Moments of a positive wave function for a sextic potential in three dimensions

(a) A particle in three dimensions has H = −∇² + V with V = r⁶ + 2r⁴ − 4r² (ħ²/2m = 1). E₀ is its lowest energy with angular momentum ℓ = 1. Enclose E₀ by the method of Handy and Bessis, with no trial state.
(b) As in (a), with ℓ = 2.

Bounds are rounded outwards (lower ones down, upper ones up). Gaps and percentages come from the rounded numbers as printed.

(a) Writing ψ = rYf(r), with Y a spherical harmonic, makes f a radial function in 5 dimensions, with ∇²f = f″ + 4f′/r and weight r⁴.

The lowest eigenfunction f is positive, so μₙ = (r²ⁿ e^(−r⁴/4 − r²/2), f) are moments of a positive measure; set μ₀ = 1. Moving H onto the test function gives Eμₙ = (H(r²ⁿ e^(−r⁴/4 − r²/2)), f), which fixes each next moment.

Eμ₀ = 5μ₀ + 2μ₁ gives μ₁ = (E − 5)/2. Now μ₁ ≥ 0, that is E ≥ 5.

Eμ₁ = −10μ₀ + 9μ₁ + 6μ₂ gives μ₂ = (E² − 14E + 65)/12. By Cauchy–Schwarz, μ₀μ₂ − μ₁² ≥ 0, that is −E² + 8E − 5 ≥ 0. Its real zeros are near 0.683 and 7.3166. It is negative for E ≥ 7.32, so E₀ < 7.32.

Eμ₂ = −28μ₁ + 13μ₂ + 10μ₃ gives μ₃ = (E³ − 27E² + 415E − 1685)/120. By Cauchy–Schwarz, μ₁μ₃ − μ₂² ≥ 0, that is −E⁴ + 22E³ + 10E² − 1090E + 2075 ≥ 0. Its real zeros are near −7.07, 2.12, 6.9107 and 20.0. It is negative on [5, 6.91], so E₀ > 6.91.

Eμ₃ = −54μ₂ + 17μ₃ + 14μ₄ gives μ₄ = (E⁴ − 44E³ + 1414E² − 16300E + 63745)/1680. By Cauchy–Schwarz, μ₂μ₄ − μ₃² ≥ 0, that is −E⁶ + 44E⁵ − 219E⁴ − 7160E³ + 38385E² + 15100E + 421275 ≥ 0. Its real zeros are near −11.9, 7.12604, 19.7 and 30.5. It is negative on [7.127, 7.32], so E₀ < 7.127.

So 6.910 ≤ E₀ ≤ 7.127, a gap of 2.5% of the height above the bottom of the well (8.53). Numerically (uncertified) E₀ ≈ 7.0451. On the same scale the lower bounds 5.000 and 6.910 miss it by 24% and 1.6%, and the upper bounds 7.320 and 7.127 by 3.2% and 0.96%.

(b) Writing ψ = r²Yf(r), with Y a spherical harmonic, makes f a radial function in 7 dimensions, with ∇²f = f″ + 6f′/r and weight r⁶.

Eμ₀ = 7μ₀ + 4μ₁ gives μ₁ = (E − 7)/4. Now μ₁ ≥ 0, that is E ≥ 7.

Eμ₁ = −14μ₀ + 11μ₁ + 8μ₂ gives μ₂ = (E² − 18E + 133)/32. By Cauchy–Schwarz, μ₀μ₂ − μ₁² ≥ 0, that is −E² + 10E + 35 ≥ 0. Its real zeros are near −2.75 and 12.7460. It is negative for E ≥ 12.75, so E₀ < 12.75.

Eμ₂ = −36μ₁ + 15μ₂ + 12μ₃ gives μ₃ = (E³ − 33E² + 691E − 4011)/384. By Cauchy–Schwarz, μ₁μ₃ − μ₂² ≥ 0, that is −E⁴ + 28E³ + 74E² − 3332E + 3087 ≥ 0. Its real zeros are near −10.7, 0.954, 11.6023 and 26.1. It is negative on [7, 11.6], so E₀ > 11.6.

Eμ₃ = −66μ₂ + 19μ₃ + 16μ₄ gives μ₄ = (E⁴ − 52E³ + 2110E² − 31396E + 181545)/6144. By Cauchy–Schwarz, μ₂μ₄ − μ₃² ≥ 0, that is −E⁶ + 54E⁵ − 347E⁴ − 14364E³ + 113081E² − 157626E + 8083971 ≥ 0. Its real zeros are near −16.1, 12.4607, 25.5 and 35.2. It is negative on [12.47, 12.75], so E₀ < 12.47.

So 11.60 ≤ E₀ ≤ 12.47, a gap of 6.4% of the height above the bottom of the well (13.6). Numerically (uncertified) E₀ ≈ 12.071. On the same scale the lower bounds 7.00 and 11.60 miss it by 37% and 3.5%, and the upper bounds 12.75 and 12.47 by 5.0% and 2.9%.